Choosing moments to bound the energy of a 10-site piece of the triangular lattice in the Hubbard model

The sites, with one orbital each, lie on a triangular grid:

 1   2       3
   4   5   6   7
     8   9
      10

The 16 nearest-neighbour bonds are 1–2, 4–5–6–7, 8–9–10, 1–4, 2–4, 2–5, 3–6, 3–7, 4–8, 5–8, 5–9, 6–9 and 8–10. The Hamiltonian is H = −t Σ hᵢⱼ + Σ εᵢnᵢ + U Σ nᵢ↑nᵢ↓, where hᵢⱼ = Σσ (c†ᵢσ cⱼσ + h.c.) hops along a bond. Here t = 1 and U = 6, so energies are in units of t. The site energy εᵢ is −3 on site 8, and 0 elsewhere.

E₀ is the lowest energy of this finite lattice model with 10 electrons. Which of nine families of constraints raise a lower bound on it most?

Bounds are rounded outwards (lower ones down, upper ones up). Unless stated otherwise, gaps and percentages come from the printed numbers.

The one-electron levels are −4.638, −2.246, −2.083, −0.613, −0.070, 0.832, 1, 1.189, 1.690 and 1.940, so 10 free electrons close a shell below a gap of 0.902, at a total of −19.30. With the interaction, the best determinant found, which breaks spin symmetry with |n↑ − n↓| up to 0.93, gives E₀ ≤ −6.990, and a Lanczos vector of spin 0 over 63,504 determinants gives E₀ ≤ −8.408. Their difference, 1.418, serves as the correlation energy.

A ground state makes the matrix ⟨A†B⟩ positive semidefinite for A, B in any list of operators, and has ⟨A†(Σnᵢ − 10)⟩ = 0, so the least ⟨H⟩ under these conditions is a lower bound. The first list has 1, cᵢσ, nᵢ, nᵢ↑nᵢ↓, cᵢ↑cᵢ↓, the spins Sᵢ and their adjoints. Averaging over spin rotations and the symmetry (3↔7) leaves 276 unknown moments, and the bound is −17.211. No state has the optimal moments found. They make site 9 empty, single and double with probabilities p₀ = 0.000, p₁ = 1.000 and p₂ = 0.000, for which Cauchy–Schwarz limits √(⟨h₅₉⟩² + ⟨h₆₉⟩² + ⟨h₈₉⟩² + ⟨h₉,₁₀⟩²) to √(8p₁)(√p₀ + √p₂) = 0.00, yet they have √(0.606² + 1.023² + 0.517² + 1.241²) = 1.79.

At site 2 the equations of motion are
  [c₂↑, H] = −c₁↑ − c₄↑ − c₅↑ + 6n₂↓c₂↑,
  [n₂↓c₂↑, H] = 6n₂↓c₂↑ − (n₂↓c₁↑ − S⁻₂c₁↓ + c†₁↓c₂↑c₂↓) − (n₂↓c₄↑ − S⁻₂c₄↓ + c†₄↓c₂↑c₂↓) − (n₂↓c₅↑ − S⁻₂c₅↓ + c†₅↓c₂↑c₂↓).
They suggest some of these nine candidates, each taken together with adjoints, spin-rotated images and i ↔ j:
- Hubbard operators: nᵢ↓cᵢ↑ on the 10 sites
- bond hops: c†ᵢσ cⱼσ′ on the 16 bonds
- spin-dressed electrons: Sᶻᵢcⱼ↑ + S⁻ᵢcⱼ↓ on the 16 bonds
- pair-dressed holes: c†ⱼ↓cᵢ↑cᵢ↓ on the 16 bonds
- electron triples: cᵢ↑cᵢ↓cⱼ↑ on the 16 bonds
- exchange operators: Sᵢ·Sⱼ on the 16 bonds
- distant pair dressings: c†ₖ↓cᵢ↑cᵢ↓ on the 15 pairs i, k two bonds apart
- two-site density matrices: ρ ⪰ 0 on the 16 bonds
- three-site density matrices: ρ ⪰ 0 on the 27 connected triples

Each round tries every candidate left. The table gives the share of the remaining gap that it closes, and the best is kept. A row ends when its family is kept, and too large means over 3500 moments. Nothing tried in round 5 reaches 2%, so we stop there. Figures for sets whose bounds aren't printed use unrounded values.

candidate | round 1 | round 2 | round 3 | round 4 | round 5
Hubbard operators | 77% | 20% | 22%
bond hops | 78%
spin-dressed electrons | 0% | 21% | 16% | 38%
pair-dressed holes | 43% | 3% | 0% | 9% | too large
electron triples | 0% | 10% | 3% | 1% | 1%
exchange operators | 0% | 2% | 9% | 6% | 1%
distant pair dressings | 8% | <0.1% | 0% | 3% | too large
two-site density matrices | 42% | 5% | 0% | 0% | 0%
three-site density matrices | 78% | 47%

round | added | moments | largest block | seconds for the kept set | E₀ ≥ | gap/correlation energy
1 | bond hops | 936 | 47 | 0.7 | −10.327 | 135%
2 | three-site density matrices | 2422 | 47 | 6.9 | −9.433 | 72%
3 | Hubbard operators | 2449 | 47 | 7.6 | −9.211 | 57%
4 | spin-dressed electrons | 2885 | 47 | 11 | −8.906 | 35%

The spin-dressed electrons work together with the bond hops: they raise the bound by under 0.001 in round 1, but by 0.406 in round 2. Once the bond hops are in, the gain from three-site density matrices falls from 6.880 to 0.894. Leaving one family out of the final set multiplies its gap by 1.02 (bond hops), 1.26 (three-site density matrices), 1.73 (Hubbard operators) and 1.61 (spin-dressed electrons).

Here are some uncertified moments of the optima found, beside the symmetry-averaged trial state's. Some spin correlations are left out.

moment | round 1 | round 2 | round 4 | trial state
⟨n₁⟩ | 0.983 | 0.988 | 0.985 | 0.972
⟨n₂⟩ | 0.979 | 0.989 | 0.981 | 0.978
⟨n₃⟩ | 0.975 | 0.977 | 0.977 | 0.969
⟨n₄⟩ | 0.949 | 0.950 | 0.937 | 0.927
⟨n₅⟩ | 0.968 | 0.949 | 0.954 | 0.973
⟨n₆⟩ | 0.954 | 0.938 | 0.971 | 0.983
⟨n₈⟩ | 1.257 | 1.299 | 1.277 | 1.283
⟨n₁↑n₁↓⟩ | 0.054 | 0.058 | 0.051 | 0.045
⟨n₂↑n₂↓⟩ | 0.053 | 0.075 | 0.067 | 0.064
⟨n₃↑n₃↓⟩ | 0.046 | 0.050 | 0.049 | 0.045
⟨n₄↑n₄↓⟩ | 0.056 | 0.077 | 0.074 | 0.076
⟨n₅↑n₅↓⟩ | 0.066 | 0.083 | 0.084 | 0.092
⟨n₆↑n₆↓⟩ | 0.062 | 0.079 | 0.084 | 0.089
⟨n₈↑n₈↓⟩ | 0.270 | 0.319 | 0.299 | 0.307
⟨h₁₂⟩ | 0.740 | 0.749 | 0.867 | 1.013
⟨h₁₄⟩ | 0.789 | 0.733 | 0.553 | 0.374
⟨h₂₄⟩ | 0.568 | 0.494 | 0.489 | 0.412
⟨h₂₅⟩ | 0.764 | 0.846 | 0.586 | 0.413
⟨h₃₆⟩ | 0.673 | 0.667 | 0.526 | 0.368
⟨h₃₇⟩ | 0.844 | 0.665 | 0.876 | 1.115
⟨h₄₅⟩ | 0.522 | 0.570 | 0.623 | 0.684
⟨S₁·S₂⟩ | – | −0.286 | −0.441 | −0.563
⟨S₁·S₄⟩ | – | −0.251 | −0.172 | −0.040
⟨S₂·S₄⟩ | – | −0.045 | −0.027 | −0.001
⟨S₂·S₅⟩ | – | −0.293 | −0.165 | −0.102
⟨S₃·S₆⟩ | – | −0.200 | −0.112 | −0.012
⟨S₃·S₇⟩ | – | −0.245 | −0.420 | −0.632

With the multipliers checked in interval arithmetic, the families kept give −8.906 ≤ E₀ ≤ −8.408. For other values of U, here is the bracket with the first list and Hubbard operators, and the share of it that one more family closes. Families that would need 1800 moments or more in the original model are left out.

U | −8 | −2 | 1 | 2 | 4 | 8 | 16
E₀ ≤ | −50.012 | −25.485 | −16.690 | −14.414 | −10.814 | −7.019 | −5.006
E₀ ≥ | −51.086 | −25.822 | −16.828 | −14.913 | −12.166 | −9.194 | −6.659
bond hops | 8% | 10% | 14% | 22% | 24% | 23% | 23%
spin-dressed electrons | 17% | 42% | 68% | 69% | 67% | 70% | 78%
pair-dressed holes | 19% | 21% | 12% | 9% | 10% | 8% | 5%
electron triples | 0% | 0% | 0% | 0% | 0% | 0% | 0%
exchange operators | 0% | 0% | 0% | 0% | 0% | 0% | 0%
distant pair dressings | 5% | 12% | 10% | 6% | 4% | 1% | 0.1%
two-site density matrices | 6% | 3% | 1% | 5% | 10% | 10% | 11%